# Onsager's bound, improved by the squares of the random-phase approximation: 5 electrons in 4 orbitals of BeF at 1.23 Å

BeF, with its nuclei 1.23 Å apart along z. We keep 5 electrons in 4 localized ROHF/cc-pVDZ orbitals of the doublet, and freeze the other 8. Filled in the mean field: 1 = px(F), 2 = py(F). Half filled: 3 = sp(Be). Empty: 4 = px(Be).

H = Σ h_pq E_pq + ½ Σ (pq|rs) (E_pq E_rs − δ_qr E_ps), where E_pq = a†_p↑ a_q↑ + a†_p↓ a_q↓. It is defined by these rounded integrals, in millihartree, with h_pq = h_qp and (pq|rs) = (qp|rs) = (rs|pq). Any others are zero.
h11 = −3210, h22 = −3210, h33 = −1352, h44 = −1496, h14 = 379
(11|11) = 829, (11|22) = 749, (11|33) = 256, (11|44) = 366, (22|22) = 829, (22|33) = 256, (22|44) = 349, (33|33) = 403, (33|44) = 338, (44|44) = 366
(12|12) = 40, (13|13) = 3, (14|14) = 56, (23|23) = 3, (24|24) = 5, (34|34) = 58
(11|14) = −148, (22|14) = −128, (33|14) = 20, (44|14) = 1
(12|24) = −10, (13|34) = 10

Proved bounds are rounded outwards, the gaps between them come from the printed numbers, and a number after “at most” is rounded up. Means, estimates and other approximate numbers below are rounded one at a time, so a list of them can miss its exact total in the last digit, and one that shows as zero may just be small. The bounds and gains that are used to compare choices come from unrounded coefficients, so a proof with rounded ones can differ from them. Choices that are combined are tuned again together, so their gains do not simply add.

The aim is to bound the lowest energy E of 5 electrons from below, by writing H as nonnegative operators plus a one-electron operator. Write E12 for E_pq with p = 1 and q = 2, n1 = E11, T12 = E12 + E21 and |A|² = A†A.

## The repulsion as a sum of squares

Measure the densities from their mean-field values: δn1 = n1 − 2, δn2 = n2 − 2, δn3 = n3 − 1 and δn4 = n4. Let X_pq be δn_p for p = q and T_pq for p < q, and W = ½ Σ (pq|rs) X_pq X_rs, summed over p ≤ q and r ≤ s. Then H − W = Σ h_pq E_pq + J − S. Here J is the mean field's Hartree potential less its Hartree energy, and S = ½ Σ (pr|rq) E_pq is the self-interaction:
J = −7537.5 + 3412 n1 + 3412 n2 + 1427 n3 + 1768 n4 − 532 T14
S = 464 n1 + 438.5 n2 + 233.5 n3 + 242.5 n4 − 73.5 T14

Completing the square in each X in turn (a Cholesky factorization) writes W as a sum of squares of Hermitian operators, whose weights are all positive: δn1 415, δn2 76, δn3 160, δn4 24, T12 20, T13 1.5, T14 3.7, T23 1.5, T24 1.3, T34 12. Dropping W, as Onsager did, leaves
H ≥ −7537.5 − 262 n1 − 236.5 n2 − 158.5 n3 + 29.5 n4 − 79.5 T14
A one-electron operator is least when the lowest eigenvectors of its matrix are filled with two electrons each. Its eigenvalues, rounded down, are −282.3, −236.5, −158.5 and 49.7, so E ≥ −7537.5 − 2·282.3 − 2·236.5 − 158.5 = −8733.6. Here and below, weights and slacks are shown rounded, but the weights' signs and the bounds on the eigenvalues were checked in exact arithmetic.

## A trial state

H is small enough to diagonalize numerically, so we use the ground state and its energy to choose a short trial state, allowing up to seven configurations and 26 determinants in all. For an upper bound, mix these configurations, where |22↑0⟩ means a†_1↑ a†_1↓ a†_2↑ a†_2↓ a†_3↑ acting on the vacuum, and so on:
φ1 = |22↑0⟩
φ2 = |02↑2⟩
The determinant |22↑0⟩ has the energy −2·3210 − 2·3210 − 1352 + 829 + 829 + 4·749 + 2·256 + 2·256 − 2·40 − 3 − 3 = −8600. By the Slater–Condon rules, the lower triangle of ⟨φi|H + 8600|φj⟩ is
φ1: 0
φ2: 56, 1544
Take ψ = 50 φ1 − 2 φ2. Then ⟨ψ|H + 8600|ψ⟩ = −5024 and ⟨ψ|ψ⟩ = 2504, so E ≤ −8600 − 5024/2504 ≤ −8602.0.

## Where the slack is

Dropping W treats every X as if it could stay at zero. But in |22↑0⟩ a transition density T_ia, from an orbital i to an emptier orbital a, has ⟨T_ia²⟩ = n_i − n_a, so the loss should be near ½ Σ (n_i − n_a)(ia|ia) = 0.5·3 + 56 + 0.5·3 + 5 + 0.5·58 = 93. The bounds are in fact about 131.6 apart, of which ⟨W⟩ in ψ is 90.1, and 41.5 is the one-electron operator's mean in ψ above its minimum.

## Squares that nearly vanish on the ground state

The de-excitation E_ia gives zero on the mean-field state, so a square built around it wastes little. With a little T_ia added, w E_ia + c T_ia = (w + c) E_ia + c E_ai has the form of an annihilation operator of the random-phase approximation. For any C = Σ c_pq X_pq and w > 0,
|w E_ia + C|²/w = w E_ai E_ia + ½ (T_ia C + C T_ia) + C²/w + ½ [E_ai − E_ia, C].
The two middle terms come out of W. The commutator is a one-electron operator, by [E_pq, E_rs] = δ_qr E_ps − δ_ps E_rq. The first term has to be paid for by the gap between the two orbitals' levels, which are the coefficients of n_i and n_a in the bound on H above. The operator E_ai E_ia is at most 2, and vanishes if a is empty or i is full, so for any split w = u + v with u, v ≥ 0,
2u (2 − n_i) + 2v n_a − w E_ai E_ia ≥ 0.
Subtracting this from H raises level i by 2u and lowers level a by 2v. For an estimate take C = c T_ia alone. It uses up the term ½ K T_ia² of W, where K = (ia|ia), when c + c²/w = K/2, and its commutator c (n_a − n_i) then gains c for each electron that i has more than a. The levels meet when 2w + 2c reaches their gap Δ, which gives c = KΔ/(2K + 2Δ).

| excitation i → a | K | Δ | c | w | estimated gain |
| --- | --- | --- | --- | --- | --- |
| 1 → 3 | 3 | 103.5 | 1.46 | 50 | 1 |
| 1 → 4 | 56 | 291.5 | 23.5 | 122 | 47 |
| 2 → 3 | 3 | 78 | 1 | 38 | 1 |
| 2 → 4 | 5 | 266 | 2.5 | 131 | 5 |
| 3 → 4 | 58 | 188 | 22 | 72 | 22 |

Excitations that share an orbital have to share its distance from the Fermi level, so begin with the best set that share none, leaving out any that gains under a tenth as much as the largest. That is 1 → 4 alone, for an estimated gain of 47. Once T_ia² is used up, W can stay positive only if its other terms with T_ia go too. So each further X_pq enters C with about (ia|pq)/(1 + 2c/w), less whatever any other squares already take of that coupling. Since all the levels have to fit around one Fermi level, we take w and its split into u and v from a numerical optimization of every coefficient, and then tune them to suit this rule for C.

For 1 → 4 take u = 33 and v = 39:
132 − 66 n1 + 78 n4 − 72 E41E14 ≥ 0
|72 E14 + C14|²/72 ≥ 0, with C14 = 21.5 T14 − 93 δn1 − 80 δn2 + 13 δn3 + δn4
½ [E41 − E14, C14] = −21.5 n1 + 21.5 n4 − 47 T14

Subtract all these nonnegative operators from H. An exact Cholesky factorization confirms that what remains of W is still a sum of squares. Its terms in the T_ia² are roughly
1.5 T13² + 0.080 T14² + 1.5 T23² + 2.5 T24² + 29 T34²
Dropping it leaves
H ≥ −7669.5 − 174.5 n1 − 236.5 n2 − 158.5 n3 − 70 n4 − 32.5 T14
Its eigenvalues, rounded down, are −236.5, −183.8, −158.5 and −60.8, so E ≥ −7669.5 − 2·236.5 − 2·183.8 − 158.5 = −8668.6.

The lower bound is at most 66.6 below the upper bound. Evaluating each nonnegative part in ψ shows where that slack lies.

| part | slack |
| --- | --- |
| the bound on E41E14 | 0.2 |
| the square for 1 → 4 | 9.5 |
| what remains of W | 37.9 |
| the one-electron part | 18.9 |
| rounding of the total and of the rows above | 0.1 |

## What to add next

- A square for another excitation takes its exchange integral out of W, but competes for the same gaps.
- The bound on E_ai E_ia is loose when both electrons have moved from i to a. Squares of pair operators can put that slack to use. A plain square leaves a loss of K − 2c = K²/(K + Δ), which is roughly twice the pair's true correlation energy, so they should win back about half of that.
- Any sum q of the δn is an integer, so q(q + 1) ≥ 0 and q(q − 1) ≥ 0. Subtracting a multiple of the first spends some of W to lower those orbitals' levels, and of the second to raise them, which can leave more room for u and v.
- A leftover term in T_ia lets the one-electron part mix i and a without paying any repulsion. Centring the squares on another density adds that density's potential, which can cancel the term.

With every coefficient optimized numerically, the inequalities used so far would give about −8660.9. The table has a selection of candidates. The last column is how much each candidate would add to that, optimized in the same way (computed, not proved).

| candidate | evidence | gain |
| --- | --- | --- |
| a square for 1 → 3 | what remains of W's T13² term is 2 in ψ, and level 3 is now 16 above level 1 | 5.0 |
| a square for 2 → 3 | what remains of W's T23² term is 2 in ψ, and level 3 is now 78 above level 2 | 1.5 |
| a square for 2 → 4 | what remains of W's T24² term is 5 in ψ, and level 4 is now 167 above level 2 | 10.1 |
| a square for 3 → 4 | what remains of W's T34² term is 29 in ψ, and level 4 is now 89 above level 3 | 6.5 |
| pair squares for 1 → 4 | ½ K²/(K + Δ) ≈ 4.5 | 13.6 |
| a downward shift of levels 1 and 4 | now at −175 and −70 | 0.0 |
| an upward shift of levels 1 and 4 | now at −175 and −70 | 0.0 |
| a downward shift of level 3 | now at −159 | 0.0 |
| an upward shift of level 3 | now at −159 | 0.0 |
| new centres | T14 has the coefficient −33, and level 4 is now 105 above level 1 | 13.6 |

Go through the best candidates in order of gain, keeping each that still adds enough to those already kept, up to three now and two more in a second and last round. What counts as enough is set afresh in each round, from its best gain and the distance to the upper bound. Take new centres, pair squares for 1 → 4 and a square for 2 → 4, for a bound of about −8637.9.

After that the others would add: a square for 1 → 3, 1.2; a square for 2 → 3, 1.3; a square for 3 → 4, 16.8; a downward shift of levels 1 and 4, 0.0; an upward shift of levels 1 and 4, 0.0; a downward shift of level 3, 0.0; an upward shift of level 3, 0.1.

Take a square for 3 → 4 as well, for a bound of about −8621.1.

## The improved proof

Start again from Onsager's form of H, with new weights and with operators D in place of the C. The weights are found as before, and the D follow the same rule as the C. With that rule and the rounding, the proof can fall short of the optimized bound.

With the pair operator P_p = a_p↓ a_p↑, the bound on E_ai E_ia still holds after subtracting 2u |P_i†|² + 2v |P_a|². Put in their place 2u |P_i† + t P_a†|² + 2v |P_a + t P_i|², which nearly vanish if −t is near the amplitude for moving the pair from i to a. Since 2 (P_a†P_i + P_i†P_a) = T_ia² − 2 E_ai E_ia + n_a − n_i, 2|P_i|² ≤ n_i and 2|P_a†|² ≤ 2 − n_a, that gives
2u (2 − n_i) + 2v n_a + ½ s (T_ia² + n_a − n_i) + u t² (2 − n_a) + v t² n_i − w E_ai E_ia ≥ 0,
where s = 2 (u + v) t and w = u + v + s. We round u t² and v t² up.

For 1 → 4 take u = 73, v = 7 and s = 23, so that t ≈ 0.14:
295.2 − 157.3 n1 + 23.9 n4 + 11.5 T14² − 103 E41E14 ≥ 0
|103 E14 + D14|²/103 ≥ 0, with D14 = 14.4 T14 − 116 δn1 − 100 δn2 + 16 δn3 + δn4
½ [E41 − E14, D14] = −14.4 n1 + 14.4 n4 − 58.5 T14

For 2 → 4 take u = 68 and v = 0:
272 − 136 n2 − 68 E42E24 ≥ 0
|68 E24 + D24|²/68 ≥ 0, with D24 = 2.4 T24 − 9 T12
½ [E42 − E24, D24] = −2.4 n2 + 2.4 n4 − 4.5 T14

For 3 → 4 take u = 0 and v = 49:
98 n4 − 49 E43E34 ≥ 0
|49 E34 + D34|²/49 ≥ 0, with D34 = 20.3 T34 + 5 T13
½ [E43 − E34, D34] = −20.3 n3 + 20.3 n4 + 2.5 T14

To recentre, replace each X by X − x in the D and in what remains of W, and each E_ia in its square by E_ia − x_ia/2. These squares stay nonnegative, and the commutators don't change. The x are tuned numerically along with the weights, and x_ia tends to have the opposite sign to the leftover coefficient of T_ia:
−0.04 for δn1, 0.04 for δn4, 0.16 for T14
The old squares minus the new ones is linear in the X, and joins the one-electron part. It is Σ (pq|rs) x_pq (X_rs − ½ x_rs) + ½ Σ (w − 2s) x_ia (T_ia − ½ x_ia). That comes to
148.4744 − 42.2 n1 − 36.48 n2 + 6.48 n3 + 0.16 n4 + 19.48 T14

Subtract all these nonnegative operators from H. An exact Cholesky factorization confirms that what remains of W is still a sum of squares. Its terms in the T_ia² are roughly
0.99 T13² + 0.087 T14² + 1.5 T23² + 0.015 T24² + 0.29 T34²
Dropping it leaves
H ≥ −7956.2256 − 132.5 n1 − 134.58 n2 − 131.72 n3 − 129.34 n4 + 0.48 T14
Its eigenvalues, rounded down, are −134.6, −132.6, −131.8 and −129.3, so E ≥ −7956.2256 − 2·134.6 − 2·132.6 − 131.8 = −8622.4256.

The lower bound is at most 20.5 below the upper bound. Evaluating each nonnegative part in ψ shows where that slack lies.

| part | slack |
| --- | --- |
| the bound on E41E14 | 2.0 |
| the square for 1 → 4 | 4.8 |
| the bound on E42E24 | 0.0 |
| the square for 2 → 4 | 0.2 |
| the bound on E43E34 | 0.2 |
| the square for 3 → 4 | 9.1 |
| what remains of W | 3.8 |
| the one-electron part | 0.3 |
| rounding of the total and of the rows above | 0.1 |

## Result

So, rounding outwards, −8622.5 ≤ E ≤ −8602.0 is proved for this Hamiltonian. The window is 20.5 millihartree wide, against the 2 by which the upper bound lies below the mean-field determinant. Diagonalizing in floating point gives E ≈ −8602.5, which isn't part of the proof.

# The same method for two N–H σ bonds of the cation [NH3+]Cl

The cation ClH₃N⁺ (SMILES [NH3+]Cl). Bond lengths in Å: N–H3, N–H4 1.03. We keep 4 electrons in 4 localized RHF/def2-SVP orbitals, and freeze the other 22. Filled in the mean field: 1 = σ(N–H3), 2 = σ(N–H4). Empty: 3 = σ*(N–H4), 4 = σ*(N–H3).

H = Σ h_pq E_pq + ½ Σ (pq|rs) (E_pq E_rs − δ_qr E_ps), where E_pq = a†_p↑ a_q↑ + a†_p↓ a_q↓. It is defined by these rounded integrals, in units of 10 millihartree, with h_pq = h_qp and (pq|rs) = (qp|rs) = (rs|pq). Any others are zero.
h11 = −294, h22 = −294, h33 = −183, h44 = −183, h12 = −20, h13 = −5, h14 = −29, h23 = −29, h24 = −5, h34 = −2
(11|11) = 79, (11|22) = 50, (11|33) = 45, (11|44) = 67, (22|22) = 79, (22|33) = 67, (22|44) = 45, (33|33) = 66, (33|44) = 40, (44|44) = 66
(12|12) = 3, (13|13) = 2, (14|14) = 16, (23|23) = 16, (24|24) = 2, (34|34) = 1
(11|12) = 3, (11|14) = 6, (11|23) = 12, (11|24) = 2, (22|12) = 3, (22|13) = 2, (22|14) = 12, (22|23) = 6, (33|12) = 1, (33|13) = 2, (33|14) = 10, (33|23) = −1, (33|34) = −1, (44|12) = 1, (44|14) = −1, (44|23) = 10, (44|24) = 2, (44|34) = −1
(12|13) = 2, (12|14) = 1, (12|23) = 1, (12|24) = 2, (12|34) = 2, (13|23) = −1, (13|24) = 1, (13|34) = 1, (14|23) = 6, (14|24) = −1, (24|34) = 1

The aim is to bound the lowest energy E of 4 electrons from below, by writing H as nonnegative operators plus a one-electron operator.

## The repulsion as a sum of squares

Measure the densities from their mean-field values: δn1 = n1 − 2, δn2 = n2 − 2, δn3 = n3 and δn4 = n4. Then H − W = Σ h_pq E_pq + J − S.
J = −516 + 258 n1 + 258 n2 + 224 n3 + 224 n4 + 12 T12 + 4 T13 + 36 T14 + 36 T23 + 4 T24
S = 50 n1 + 50 n2 + 42.5 n3 + 42.5 n4 + 2 T12 + 1.5 T13 + 4 T14 + 4 T23 + 1.5 T24 − T34

With exact Coulomb integrals W would be a sum of squares, but with these rounded ones, completing squares in the order δn1, δn2, δn3, δn4, T12, T13, T14, T23, T24 gives the last of them the weight −1.8. A numerical search for a cheap repair leads us to add 0.5 T12² + 0.25 T34² to W, and take it off again with T12² ≤ 8 − 2 n1 − 2 n2 and T34² ≤ 2 n3 + 2 n4. These hold because T_pq² is at most 0, 1, 4, 1 and 0 when orbitals p and q hold 0, 1, 2, 3 and 4 electrons.

Completing the square in each X in turn (a Cholesky factorization) writes W as a sum of squares of Hermitian operators, whose weights are all positive: δn1 40, δn2 24, δn3 4.5, δn4 4.5, T12 1.6, T13 0.34, T14 4.6, T23 3.2, T24 0.31, T34 0.21. Dropping W, as Onsager did, leaves
H ≥ −520 − 85 n1 − 85 n2 − 2 n3 − 2 n4 − 10 T12 − 2.5 T13 + 3 T14 + 3 T23 − 2.5 T24 − T34
Its eigenvalues, rounded down, are −95.01, −75.41, −3 and −0.6, so E ≥ −520 − 2·95.01 − 2·75.41 = −860.84.

## A trial state

H is small enough to diagonalize numerically, so we use the ground state and its energy to choose a short trial state, allowing up to seven configurations and 26 determinants in all. For an upper bound, mix these configurations, where |↑2↓0⟩ means a†_1↑ a†_2↑ a†_2↓ a†_3↓ acting on the vacuum, and so on:
φ1 = |2200⟩
φ2 = |2020⟩ + |0202⟩
φ3 = |↑↑↓↓⟩ − 2|↑↓↑↓⟩ + |↑↓↓↑⟩ + |↓↑↑↓⟩ − 2|↓↑↓↑⟩ + |↓↓↑↑⟩
φ4 = |2↑0↓⟩ − |2↓0↑⟩ + |↑2↓0⟩ − |↓2↑0⟩
φ5 = |↑↓20⟩ − |↓↑20⟩ + |↑↓02⟩ − |↓↑02⟩
φ6 = |2002⟩ + |0220⟩
The determinant |2200⟩ has the energy −2·294 − 2·294 + 79 + 79 + 4·50 − 2·3 = −824. By the Slater–Condon rules, the lower triangle of ⟨φi|H + 824|φj⟩ is
φ1: 0
φ2: 32, 382
φ3: 36, 48, 2376
φ4: −8, −4, −12, 400
φ5: 4, −56, 36, 60, 784
φ6: 4, 8, −24, 0, −56, 502
Take ψ = 200 φ1 − 16 φ2 − 3 φ3 + 4 φ4 − 2 φ5 − 2 φ6. Then ⟨ψ|H + 824|ψ⟩ = −135408 and ⟨ψ|ψ⟩ = 40708, so E ≤ −824 − 135408/40708 ≤ −827.32.

## Where the slack is

Dropping W treats every X as if it could stay at zero. But in |2200⟩ a transition density T_ia, from an orbital i to an emptier orbital a, has ⟨T_ia²⟩ = n_i − n_a, so the loss should be near ½ Σ (n_i − n_a)(ia|ia) = 2 + 16 + 16 + 2 = 36. The bounds are in fact about 33.52 apart, of which ⟨W⟩ in ψ is 30.35, and 3.15 is the one-electron operator's mean in ψ above its minimum. Making W positive costs 0.02.

## Squares that nearly vanish on the ground state

| excitation i → a | K | Δ | c | w | estimated gain |
| --- | --- | --- | --- | --- | --- |
| 1 → 3 | 2 | 83 | 1.0 | 40.5 | 2.0 |
| 1 → 4 | 16 | 83 | 6.7 | 34.8 | 13.4 |
| 2 → 3 | 16 | 83 | 6.7 | 34.8 | 13.4 |
| 2 → 4 | 2 | 83 | 1.0 | 40.5 | 2.0 |

Excitations that share an orbital have to share its distance from the Fermi level, so begin with the best set that share none, leaving out any that gains under a tenth as much as the largest. That is 1 → 4 and 2 → 3, for an estimated gain of 26.8. Once T_ia² is used up, W can stay positive only if its other terms with T_ia go too. So each further X_pq enters C with about (ia|pq)/(1 + 2c/w), less whatever any other squares already take of that coupling.

For 1 → 4 take u = 12 and v = 11:
48 − 24 n1 + 22 n4 − 23 E41E14 ≥ 0
|23 E14 + C14|²/23 ≥ 0, with C14 = 6.17 T14 + 3.1 δn1 + 7.5 δn2 + 6.7 δn3 − 1.4 δn4 + 0.6 T12 + 0.1 T13 + 1.95 T23 − 0.7 T24
½ [E41 − E14, C14] = −6.17 n1 + 6.17 n4 + 0.35 T12 + 2.25 T14 + 0.3 T24 + 0.05 T34

For 2 → 3 take u = 12 and v = 11:
48 − 24 n2 + 22 n3 − 23 E32E23 ≥ 0
|23 E23 + C23|²/23 ≥ 0, with C23 = 6.17 T23 + 7.5 δn1 + 3.1 δn2 − 1.4 δn3 + 6.7 δn4 + 0.6 T12 − 0.7 T13 + 1.95 T14 + 0.1 T24
½ [E32 − E23, C23] = −6.17 n2 + 6.17 n3 + 0.35 T12 + 0.3 T13 + 2.25 T23 + 0.05 T34

Subtract all these nonnegative operators from H. An exact Cholesky factorization confirms that what remains of W is still a sum of squares. Its terms in the T_ia² are roughly
0.98 T13² + 0.0095 T14² + 0.0095 T23² + 0.98 T24²
Dropping it leaves
H ≥ −616 − 54.83 n1 − 54.83 n2 − 30.17 n3 − 30.17 n4 − 10.7 T12 − 2.8 T13 + 0.75 T14 + 0.75 T23 − 2.8 T24 − 1.1 T34
Its eigenvalues, rounded down, are −65.66, −44.93, −31.15 and −28.28, so E ≥ −616 − 2·65.66 − 2·44.93 = −837.18.

The lower bound is at most 9.86 below the upper bound.

| part | slack |
| --- | --- |
| the bound on E41E14 | 0.38 |
| the square for 1 → 4 | 1.31 |
| the bound on E32E23 | 0.38 |
| the square for 2 → 3 | 1.31 |
| making W positive | 0.02 |
| what remains of W | 4.28 |
| the one-electron part | 2.17 |
| rounding of the total and of the rows above | 0.01 |

## What to add next

With every coefficient optimized numerically, the inequalities used so far would give about −837.06. The table has a selection of candidates. The last column is how much each candidate would add to that, optimized in the same way (computed, not proved).

| candidate | evidence | gain |
| --- | --- | --- |
| a square for 1 → 3 | what remains of W's T13² term is 1.9 in ψ, and level 3 is now 24.7 above level 1 | 2.12 |
| a square for 2 → 4 | what remains of W's T24² term is 1.9 in ψ, and level 4 is now 24.7 above level 2 | 2.12 |
| pair squares for 1 → 4 | ½ K²/(K + Δ) ≈ 1.29 | 1.30 |
| pair squares for 2 → 3 | ½ K²/(K + Δ) ≈ 1.29 | 1.30 |
| a downward shift of levels 1 and 4 | now at −54.8 and −30.2 | 0.00 |
| an upward shift of levels 2 and 3 | now at −54.8 and −30.2 | 0.00 |
| new centres | T13 has the coefficient −2.8, and level 3 is now 24.7 above level 1 | 1.50 |

Take a square for 1 → 3, a square for 2 → 4 and new centres, for a bound of about −832.09.

After that the others would add: pair squares for 1 → 4, 1.18; pair squares for 2 → 3, 1.18; a downward shift of levels 1 and 4, 0.00; an upward shift of levels 2 and 3, 0.00.

Take pair squares for 1 → 4 and pair squares for 2 → 3 as well, for a bound of about −829.79.

## The improved proof

Start again from Onsager's form of H, with new weights and with operators D in place of the C.

For 1 → 4 take u = 12, v = 12 and s = 5.8, so that t ≈ 0.12:
48.36 − 26.72 n1 + 26.72 n4 + 2.9 T14² − 29.8 E41E14 ≥ 0
|29.8 E14 + D14|²/29.8 ≥ 0, with D14 = 4.29 T14 + 3.6 δn1 + 8.9 δn2 + 8 δn3 − 1.7 δn4 + 0.7 T12 + 0.08 T13 + 2.33 T23 − 0.67 T24
½ [E41 − E14, D14] = −4.29 n1 + 4.29 n4 + 0.335 T12 + 2.65 T14 + 0.35 T24 + 0.04 T34

For 2 → 3 take u = 12, v = 12 and s = 5.8, so that t ≈ 0.12:
48.36 − 26.72 n2 + 26.72 n3 + 2.9 T23² − 29.8 E32E23 ≥ 0
|29.8 E23 + D23|²/29.8 ≥ 0, with D23 = 4.29 T23 + 8.9 δn1 + 3.6 δn2 − 1.7 δn3 + 8 δn4 + 0.7 T12 − 0.68 T13 + 2.33 T14 + 0.08 T24
½ [E32 − E23, D23] = −4.29 n2 + 4.29 n3 + 0.34 T12 + 0.35 T13 + 2.65 T23 + 0.04 T34

For 1 → 3 take u = 2.5 and v = 2.2:
10 − 5 n1 + 4.4 n3 − 4.7 E31E13 ≥ 0
|4.7 E13 + D13|²/4.7 ≥ 0, with D13 = 0.8 T13 + 0.1 δn1 + 1.6 δn2 + 1.4 δn3 + 0.1 δn4 + 1.3 T12 + 0.01 T14 − 0.11 T23 + 0.37 T24 + 0.7 T34
½ [E31 − E13, D13] = −0.8 n1 + 0.8 n3 + 0.055 T12 − 0.65 T13 − 0.35 T14 + 0.65 T23 + 0.005 T34

For 2 → 4 take u = 2.8 and v = 2.2:
11.2 − 5.6 n2 + 4.4 n4 − 5 E42E24 ≥ 0
|5 E24 + D24|²/5 ≥ 0, with D24 = 0.81 T24 + 1.6 δn1 + 0.1 δn2 + 0.1 δn3 + 1.4 δn4 + 1.4 T12 + 0.39 T13 − 0.11 T14 + 0.01 T23 + 0.7 T34
½ [E42 − E24, D24] = −0.81 n2 + 0.81 n4 + 0.055 T12 + 0.7 T14 − 0.35 T23 − 0.65 T24 + 0.005 T34

To recentre, replace each X by X − x in the D and in what remains of W, and each E_ia in its square by E_ia − x_ia/2. The x are tuned numerically along with the weights, and x_ia tends to have the opposite sign to the leftover coefficient of T_ia:
−0.04 for δn1, −0.04 for δn2, 0.04 for δn3, 0.04 for δn4, 0.06 for T12, 0.24 for T13, 0.24 for T24, 0.14 for T34
The old squares minus the new ones is linear in the X, and joins the one-electron part. It is Σ (pq|rs) x_pq (X_rs − ½ x_rs) + ½ Σ (w − 2s) x_ia (T_ia − ½ x_ia), plus 2ε x_pq (T_pq − ½ x_pq) for each term ε T_pq² that was added to W. That comes to
−0.39278 − 0.02 n1 − 0.02 n2 + 0.16 n3 + 0.16 n4 + 1.32 T12 + 1.544 T13 − 0.54 T14 − 0.54 T23 + 1.58 T24 + 0.73 T34

Subtract all these nonnegative operators from H. An exact Cholesky factorization confirms that what remains of W is still a sum of squares. Its terms in the T_ia² are roughly
0.018 T13² + 0.0078 T14² + 0.0076 T23² + 0.014 T24²
Dropping it leaves
H ≥ −638.31278 − 48.21 n1 − 47.6 n2 − 38.05 n3 − 38.06 n4 − 9.465 T12 − 0.656 T13 − 0.54 T14 − 0.49 T23 − 0.62 T24 − 0.36 T34
Its eigenvalues, rounded down, are −57.45, −38.46, −38.35 and −37.68, so E ≥ −638.31278 − 2·57.45 − 2·38.46 = −830.13278.

The lower bound is at most 2.82 below the upper bound.

| part | slack |
| --- | --- |
| the bound on E41E14 | 0.20 |
| the square for 1 → 4 | 0.24 |
| the bound on E32E23 | 0.20 |
| the square for 2 → 3 | 0.24 |
| the bound on E31E13 | 0.15 |
| the square for 1 → 3 | 0.41 |
| the bound on E42E24 | 0.16 |
| the square for 2 → 4 | 0.41 |
| making W positive | 0.02 |
| what remains of W | 0.43 |
| the one-electron part | 0.36 |

## Result

So, rounding outwards, −830.14 ≤ E ≤ −827.32 is proved for this Hamiltonian. The window is 2.82 wide (about 28 millihartree), against the 3.32 by which the upper bound lies below the mean-field determinant. Diagonalizing in floating point gives E ≈ −827.39, which isn't part of the proof.